The saturation field of the spin-½ Heisenberg ladder with staggered dimerization

Each cell n ∈ ℤ has spins aₙ and bₙ of length ½ (ħ = 1), and

H = H₀ − h Sᶻ_total, with H₀ = Σₙ [bₙ·aₙ₊₁ − 0.5 aₙ·bₙ₊₁ + 0.5 aₙ·bₙ].

Bracket h_sat, the least h at which the polarized state is a ground state.

Bounds are rounded outwards (lower ones down, upper ones up), but values after ≈ are rounded to the nearest. Excesses come from the printed numbers.

The polarized state has ⟨H₀⟩ = 1/4 − 0.5 × 1/4 + 0.5 × 1/4 = 0.25 per cell. A magnon (one spin lowered by a step) of momentum k costs an eigenvalue of h + T, where the Hermitian matrix T has

T_aa = −0.5, T_bb = −0.5, T_ab = 0.25 + 0.5 e^(−ik) − 0.25 e^(ik).

With u = cos k, det(h + T) = h² − h + 0.5u² − 0.125u − 0.375. This is h(h − 1) at k = 0 and (h − 0.5)² at k = π. Over all k, the largest root in h occurs at cos k = 1/8. Below it a magnon lowers the energy, so h_sat ≥ h₁ = (8 + 9√2)/16 ≈ 1.295495.

For each spin let ν = ½ − Sᶻ and β = S⁺. Then, summing the quadratic form over sites, H = const + β†(h + T)β + V, with

V = Σₙ [ν(bₙ)ν(aₙ₊₁) − 0.5 ν(aₙ)ν(bₙ₊₁) + 0.5 ν(aₙ)ν(bₙ)].

Magnons attract through ν(aₙ)ν(bₙ₊₁), so h₁ might not suffice.

From above, H is the sum of the translates of

K = b₁·a₂ − (1/2) a₁·b₂ + (1/4) (a₁·b₁ + a₂·b₂) − h[(1/2) (aᶻ₁ + aᶻ₂ + bᶻ₁ + bᶻ₂)],

whose polarized state lies below all its states with 1, 2, 3 and 4 magnons beyond h ≈ 2.271, 1.135, 0.757 and 0.000, so h_sat ≤ 2.271. Longer runs of sites in the order a₁, b₁, a₂, …, and added terms that cancel between translates, give these upper bounds:

best cluster tried of each length | equal shares | best terms added | excess over 1.29549 | time
a₁…b₂ | 2.271 | 1.3015 | 0.46% | 0.04 s
a₁…a₃ | 1.643 | 1.29550 | 0.00077% | 0.05 s

So 1.29549 ≤ h_sat ≤ 1.29550, which is within 0.00001 of h₁. The upper bound comes from the row a₁…a₃, by a separate certificate that is not printed.

With coupling g on aₙ·bₙ:

g | h₁ | reached at | best upper bound on b₁…a₄
0.25 | (12 + 3√66)/32 ≈ 1.1366 | cos k = 1/16 | 1.1367
0.75 | (20 + 3√82)/32 ≈ 1.4739 | cos k = 3/16 | 1.4740
1 | (6 + 3√6)/8 ≈ 1.6686 | cos k = 1/4 | 1.6686
1.5 | (16 + 3√34)/16 ≈ 2.0933 | cos k = 3/8 | 2.0936
2 | (5 + 3√3)/4 ≈ 2.5490 | cos k = 1/2 | 2.5575